The Neumann gap of a polyomino of 17 squares

· · · · A · · ·
B · · · C D E F
G H I J K L · ·
M N · O P · · ·
Q · · · · · · ·

With ∂ψ/∂n = 0 on the boundary of these 17 unit squares, the continuum −∇² has λ₁ = 0. Bound λ₂. Where is its eigenfunction steepest?

Bounds are rounded outwards (lower ones down, upper ones up). Widths come from the printed bounds.

Let m be the mean of ψ on a square. Over adjacent pairs, Σ(m − m′)² ≤ ∫|∇ψ|², and the variance within the squares is at most ∫|∇ψ|²/π². Adding the variances between and within them gives 1/λ₂ ≤ 1/a + 1/π², where a is the gap of the squares' graph Laplacian.

Dropping DL, KP and MN leaves a tree. Join every pair of squares by its path. By Cauchy–Schwarz, 17/a is at most the largest total length of the paths through one link.

link | smaller side | sizes | each side's summed distances to it | total length
IJ | BGHIMNQ | 7, 10 | 15, 23 | 7×10 + 10×15 + 7×23 = 381
JK | ACDEFKL | 7, 10 | 13, 25 | 7×10 + 10×13 + 7×25 = 375
HI | BGHMNQ | 6, 11 | 9, 33 | 6×11 + 11×9 + 6×33 = 363
CK | ACDEF | 5, 12 | 7, 36 | 5×12 + 12×7 + 5×36 = 324
GH | BGMQ | 4, 13 | 4, 45 | 4×13 + 13×4 + 4×45 = 284
CD | DEF | 3, 14 | 3, 49 | 3×14 + 14×3 + 3×49 = 231
DE | EF | 2, 15 | 1, 63 | 2×15 + 15×1 + 2×63 = 171
GM | MQ | 2, 15 | 1, 59 | 2×15 + 15×1 + 2×59 = 163
JO | OP | 2, 15 | 1, 42 | 2×15 + 15×1 + 2×42 = 129
EF | F | 1, 16 | 0, 78 | 16 + 78 = 94
MQ | Q | 1, 16 | 0, 74 | 16 + 74 = 90
BG | B | 1, 16 | 0, 61 | 16 + 61 = 77
OP | P | 1, 16 | 0, 57 | 16 + 57 = 73
AC | A | 1, 16 | 0, 54 | 16 + 54 = 70
HN | N | 1, 16 | 0, 52 | 16 + 52 = 68
KL | L | 1, 16 | 0, 47 | 16 + 47 = 63

So a ≥ 17/381 and λ₂ ≥ 0.0444. The full Laplacian has the diagonal (1, 1, 3, 3, 2, 1, 3, 3, 2, 3, 4, 2, 3, 2, 2, 2, 1). With 0.0765 taken off it, the pivots are 0.924, 0.924, 1.84, 2.38, 1.50, 0.258, 1.84, 2.38, 1.50, 2.26, 2.69, 0.295, 2.21, 0.538, 1.08, −2.28, 0.00039. Only P's is negative, so a > 0.0765 and λ₂ ≥ 0.0759. From above, try a bilinear ψ with these corner values:

  ·   ·   ·   · −17 −17   ·   ·   ·
 23  23   ·   · −16 −16 −19 −21 −22
 23  21  12   2 −10 −15 −17 −21 −22
 23  21  15  −1  −8 −12 −15   ·   ·
 23  22  20  −6  −7  −9   ·   ·   ·
 24  24   ·   ·   ·   ·   ·   ·   ·

Summed from A to Q, ∫|∇ψ|² = (6 + 16 + 136 + 52 + 64 + 6 + 24 + 360 + 1050 + 568 + 160 + 76 + 16 + 166 + 156 + 82 + 16)/6 = 1477/3, ∫ψ² = (9804 + 18232 + 7372 + 10126 + 13720 + 16644 + 17436 + 10890 + 2280 + 928 + 4636 + 7870 + 17830 + 13768 + 1158 + 2956 + 19468)/36 = 87559/18 and ∫ψ = 1/2. Without its mean, ψ gives λ₂ ≤ 0.102. On triangles of diameter h, Crouzeix–Raviart elements with Liu's correction, and conforming linear ones, give these lower and upper bounds:

h | edges | lower | upper | width/upper | time
1 | 117 | 0.082 | 0.103 | 20% | 9 ms
1/2 | 438 | 0.0875 | 0.0957 | 8.6% | 20 ms
1/4 | 1692 | 0.0898 | 0.0931 | 3.5% | 40 ms
1/8 | 6648 | 0.0907 | 0.0921 | 1.5% | 0.3 s (also bounding λ₃ to λ₆)

As the last mesh also gives λ₃ ≥ 0.381, the level is simple. An accurate trial state spends these percentages of its kinetic energy in each square, uncertified:

 ·  ·  ·  · <1  ·  ·  ·
 1  ·  ·  ·  4  2  2 <1
 2 14 33 20  8  3  ·  ·
 1  4  ·  4  2  ·  ·  ·
<1  ·  ·  ·  ·  ·  ·  ·

H, I and J take 67% of it, on 18% of the area.